The hyperfine ground state of a metal ion with 24 nuclei

A spin 3/2, S₁, has H = Σ A S₁·I (model values, MHz) with 4 × ³¹P (I = 1/2, A = 20), 1 × ¹H (I = 1/2, A = 15), 6 × ¹H (I = 1/2, A = 10), 6 × ¹⁴N (I = 1, A = 5), 6 × ¹⁹F (I = 1/2, A = 4) and 1 × ⁵¹V (I = 7/2, A = −24). Bound the lowest energy E₀.

Bounds are rounded outwards (lower ones down, upper ones up), term by term in the sums for δ and for the coupled state. Errors come from the printed bounds.

E₀ is at least the sum of the minima of H's parts, and for spins a ≤ b a dot product lies between −a(b+1) and ab. Nucleus by nucleus, E₀ ≥ −4×20×(1/2)×(3/2 + 1) − 15×(1/2)×(3/2 + 1) − 6×10×(1/2)×(3/2 + 1) − 6×5×1×(3/2 + 1) − 6×4×(1/2)×(3/2 + 1) − 24×(3/2)×(7/2) = −424.75.

Call the groups' total spins S₂ to S₇. A star of bonds has no sign problem, so by Perron–Frobenius the ground state has each at its largest size, K = 4×1/2 = 2 for S₂, 1/2 for S₃, 6×1/2 = 3 for S₄, 6×1 = 6 for S₅, 6×1/2 = 3 for S₆ and 7/2 for S₇. Lieb–Mattis gives its total spin, S = |2 + 1/2 + 3 + 6 + 3 − 7/2 − 3/2| = 19/2. The collinear state gives E₀ ≤ −(3/2)×(20×2 + 15×1/2 + 10×3 + 5×6 + 4×3 + 24×7/2) = −305.25, and group by group E₀ ≥ −20×(3/2)×(2 + 1) − 15×(1/2)×(3/2 + 1) − 10×(3/2)×(3 + 1) − 5×(3/2)×(6 + 1) − 4×(3/2)×(3 + 1) − 24×(3/2)×(7/2) = −371.25.

Slice the couplings into nested layers, each with one coupling to a sum of spins S(…):
  5 S₁·S₂ ≥ −5×(3/2)×(2 + 1) = −22.5
  5 S₁·S(2,3) ≥ −5×(3/2)×(5/2 + 1) = −26.25
  5 S₁·S(2,3,4) ≥ −5×(3/2)×(11/2 + 1) = −48.75
  S₁·S(2,3,4,5) ≥ −1×(3/2)×(23/2 + 1) = −18.75
  4 S₁·S(2…6) ≥ −4×(3/2)×(29/2 + 1) = −93
  −24 S₁·S₇ ≥ −24×(3/2)×(7/2) = −126
So E₀ ≥ −335.25.

The negative couplings give at least −126, and the positive ones can be treated better. Split S₁ into 3 spins 1/2, and minimize each alone. For spin 1/2 and A > 0 the ground state has every group up and the central spin down, mixed with single flip-flops. Its energy is −ΣAK/2 − δ, where the secular equation reads δ = Σ A²K/(2ΣAK + 2δ − A). Here 2ΣAK = 239 and A²K = 20²×2 = 800, 15²×1/2 = 112.5, 10²×3 = 300, 5²×6 = 150, 4²×3 = 48. The right side falls with δ, so upper and lower bounds alternate, starting from half the largest A:
  δ ≤ 10 gives δ ≥ 800/239 + 112.5/244 + 300/249 + 150/254 + 48/255 ≥ 3.347 + 0.461 + 1.204 + 0.59 + 0.188 = 5.79
  δ ≥ 5.79 gives δ ≤ 800/230.58 + 112.5/235.58 + 300/240.58 + 150/245.58 + 48/246.58 ≤ 3.47 + 0.478 + 1.247 + 0.611 + 0.195 = 6.001
  δ ≤ 6.001 gives δ ≥ 800/231.002 + 112.5/236.002 + 300/241.002 + 150/246.002 + 48/247.002 ≥ 3.4631 + 0.4766 + 1.2448 + 0.6097 + 0.1943 = 5.9885
  δ ≥ 5.9885 gives δ ≤ 800/230.977 + 112.5/235.977 + 300/240.977 + 150/245.977 + 48/246.977 ≤ 3.4636 + 0.4768 + 1.245 + 0.6099 + 0.1944 = 5.9897
So E₀ ≥ −126 − 3×(239/4 + 5.9897) = −323.2191.

From above, couple spins of sizes a and b to c (a ⊗ b → c), step by step. In a coupled state Sᵢ acts as gᵢS(X) (projection theorem), with g = 1 at first. Joining X to Y adds the energy G times the product S(X)·S(Y), where G = Σ A gᵢgⱼ over the bonds between them:
  Align S(1,7) to 5: g = 3/10 for spin 3/2 and 7/10 for spin 7/2, inner bonds −24×5.25 = −126.
  Align S(2…6) to 29/2: g = 1/29 for spin 1/2, 4/29 for spin 2, 6/29 for spin 3 and 12/29 for spin 6.
  S(1,7) with S(2…6), 5 ⊗ 29/2 → 19/2: product (99.75 − 30 − 224.75)/2 = −77.5, G = 20×(4/29)×(3/10) + 15×(1/29)×(3/10) + 10×(6/29)×(3/10) + 5×(3/10)×(12/29) + 4×(6/29)×(3/10) = 717/290, energy < −191.61.
So E₀ ≤ −126 − 191.61 = −317.61, with S = 19/2.

Diagonalizing 3739 states certifies −321.42 ≤ E₀ ≤ −321.41 MHz. Measured from the upper end, and relative to the 16.16 that it gains below the collinear state, the errors are 639% for nuclei, 308% for groups, 86% for layers, 11% for δ and 24% for the coupled state. At total Sᶻ = 19/2, ⟨Sᶻ⟩ ≈ −1.320 for S₁, 1.819 for S₂, 0.464 for S₃, 2.848 for S₄, 5.865 for S₅, 2.951 for S₆ and −3.126 for S₇, which add up to it apart from rounding.